A ring of 18 squares around 2/5 of a flux quantum

· A · · · ·
B C D E F ·
G H I ○ J K
L M ○ ○ N ·
· O P Q R ·

A flux f = 2/5 threads the hole ○, and the lettered unit squares are field-free, with Neumann walls. Bound the lowest eigenvalue λ₁ of the continuum magnetic Laplacian.

Bounds, including those on the difference between two levels, are rounded outwards (lower ones down, upper ones up). Gaps and that difference come from the printed bounds.

For an upper bound, let ψ have constant modulus, and let its phase change only across the strips from the hole to the outside: E, N, P and Q of length 1; DI, JK and LM of length 2; GHI of length 3. They cross at right angles in I, and add like resistors, to Σ1/length = 35/6, so λ₁ ≤ (4π/5)²/(18×35/6) ≤ 0.0602.

From below, split ψ into its means on the squares and a remainder, which costs at least π². That gives 1/λ₁ ≤ 1/a + 1/π², where a is the lowest level of the squares' graph Laplacian, with the phase 4π/5 on OP. Less 0.0296, that matrix has these Gaussian pivots:

square | neighbours | diagonal | pivot
A | C | 0.9704 | 0.970
B | C G | 1.9704 | 1.970
C | A B D H | 3.9704 | 2.432
D | C E I | 2.9704 | 2.559
E | D F | 1.9704 | 1.580
F | E J | 1.9704 | 1.337
G | B H L | 2.9704 | 2.334
H | C G I M | 3.9704 | 2.795
I | D H | 1.9704 | 0.847
J | F K N | 2.9704 | 2.156
K | J | 0.9704 | 0.506
L | G M | 1.9704 | 1.325
M | H L O | 2.9704 | 0.932
N | J R | 1.9704 | 1.008
O | M P | 1.9704 | 0.827
P | O Q | 1.9704 | 0.761
Q | P R | 1.9704 | 0.657
R | N Q | 1.9704 | 0.0025

All 18 are positive, so a > 0.0296 and λ₁ ≥ 0.0295. On Crouzeix–Raviart triangles of diameter h:

h | edges | Liu's bound | linear Ritz | gap/Ritz | time
1 | 123 | 0.0326 | 0.0410 | 20% | 30 ms
1/2 | 462 | 0.0347 | 0.0381 | 8.9% | 50 ms
1/4 | 1788 | 0.0356 | 0.0370 | 3.8% | 90 ms
1/8 | 7032 | 0.03602 | 0.03655 | 1.5% | 0.4 s

Given Liu's bound on a higher level, Lehmann–Goerisch with quartic elements encloses two.

f | graph bound | given | λ₁ | λ₂ | strips' bound
1/16 | 0.000806 | λ₃ ≥ 0.362 | 0.0009906 to 0.0009907 | 0.1926 to 0.1927 | π²/6720 ≤ 0.00147
1/8 | 0.00320 | λ₃ ≥ 0.377 | 0.003944 to 0.003945 | 0.1806 to 0.1807 | π²/1680 ≤ 0.00588
1/4 | 0.0124 | λ₃ ≥ 0.419 | 0.01543 to 0.01544 | 0.1460 to 0.1461 | π²/420 ≤ 0.0235
3/8 | 0.0265 | λ₃ ≥ 0.46 | 0.03266 to 0.03268 | 0.1113 to 0.1114 | 3π²/560 ≤ 0.0529
2/5 | 0.0295 | λ₃ ≥ 0.467 | 0.03627 to 0.03628 | 0.1054 to 0.1055 | 16π²/2625 ≤ 0.0602
7/16 | 0.0334 | λ₃ ≥ 0.474 | 0.04112 to 0.04113 | 0.09817 to 0.09819 | 7π²/960 ≤ 0.0720
1/2 | 0.0367 | λ₃ ≥ 0.479 | 0.04507 to 0.04508 | 0.09264 to 0.09265 | π²/105 ≤ 0.0940

At f = 1/2 they avoid crossing by 0.0475 to 0.0476, and the lower quartic state has these probabilities, in percent and uncertified:

  · 9.8   ·   ·   ·   ·
9.7 9.3 7.9 5.4 3.3   ·
9.1 8.7 8.3   ○ 1.7 1.7
8.4 7.3   ○   ○ 0.3   ·
  · 5.3 2.9 0.8 0.1   ·